The spin of four strongly repelling electrons on a seven-site cluster with 11 bonds

The seven sites have one orbital each, and the 11 bonds are 1–2–3–4–5–6, 1–4, 1–6, 2–4, 2–5, 2–6 and 2–7. The Hamiltonian is H = −t Σ hᵢⱼ + U Σ nᵢ↑nᵢ↓, where hᵢⱼ = Σσ (c†ᵢσ cⱼσ + h.c.) hops along a bond. Here t = −1, so energies are in units of |t|.

This finite Hubbard model holds four electrons, and E(S) is its lowest energy with total spin S. Which spin does the ground state have at large U, and from which U on can that be proved?

Each U that suffices for the proof is rounded up, as are bounds marked ≤. Ratios come from the printed numbers.

The one-electron levels are −2.20827, −1.80419, −0.60194, 0, 0.34402, 0.67407 and 3.59630. The fully polarized state fills the lowest four, for an energy of −4.6144 at any U. Let T be the hopping, P project on states with no doubly occupied site, and Q = 1 − P. At U = ∞ only PTP is left.

S | multiplets in P | in Q | lowest of T | lowest of PTP
0 | 70 | 126 | −8.0249 | −4.8539
1 | 105 | 105 | −6.8227 | −4.9244
2 | 35 | 0 | −4.6144 | −4.6144

The triplet wins at U = ∞, and since that state feels no repulsion, its energy E* ≈ −4.9244 is an upper bound at every U. For another spin, let γ be the height of PTP above E*, and κ the depth of T below E*, so that Q(H − E*)Q ≥ U − κ. With B = QTP, the Schur complement shows that this spin lies above E* once U > κ + ‖B(PTP − E*)⁻¹B†‖, and more crudely once U > κ + ‖B‖²/γ. For S = 0 the crude value is about 3.1005 + 20.37/0.0705. Keeping all of QHQ gives the exact U at which the spin passes E*. Each value is rounded up and verified (0.03 s in all), and covers every larger U. S = 2 has no states in Q, and stays above E*.

S | κ | γ | ‖B‖² | U that suffices: crude | with the resolvent | with all of QHQ
0 | 3.1005 | 0.0705 | 20.37 | 293 | 123 | 118

So the ground state is a triplet for every U ≥ 118. The crude test asks for 2.5 times that, and the resolvent for 1.04 times. The triplet's own energy is lower at finite U, and an upper bound found at one U holds for all smaller U. Using it in place of E* extends the proof a step at a time.

from U | E(1) ≤ | first other spin to reach it | proved down to U
118 | −4.9674 | 0 | 72.5
72.5 | −4.9941 | 0 | 58.5
58.5 | −5.0104 | 0 | 52.3
52.3 | −5.0204 | 0 | 49.1
49.1 | −5.0265 | 0 | 47.4

Together these prove S = 1 for all U ≥ 47.4, and one more step would gain under 3%. Uncertified values of E(S) − E*, for the spins that depend on U, are:

U | S = 0 | S = 1
5 | −1.208 | −0.767
10 | −0.672 | −0.449
20 | −0.326 | −0.241
50 | −0.093 | −0.100
100 | −0.012 | −0.051
200 | 0.029 | −0.026
500 | 0.054 | −0.010

Other electron numbers N < 7 go the same way. Near ties at U = ∞ are left undecided.

N | E* | other S | κ | γ | ‖B‖² | U with the resolvent | with all of QHQ
2 | −4.0125 (S = 1) | 0 | 0.4040 | 0.1692 | 15.97 | 11.1 | 6.59
3 | −4.9527 (S = 1/2) | 3/2 | −0.3383 | 0.3383 | 0.00 | 0 | 0
5 | −4.4622 (S = 1/2) | 3/2 | 2.3605 | 0.0283 | 17.93 | 173 | 168
5 | the same | 5/2 | −0.1918 | 0.1918 | 0.00 | 0 | 0
6 | −3.596 (S = 2 or 3, within 0.01) | – | – | – | – | – | –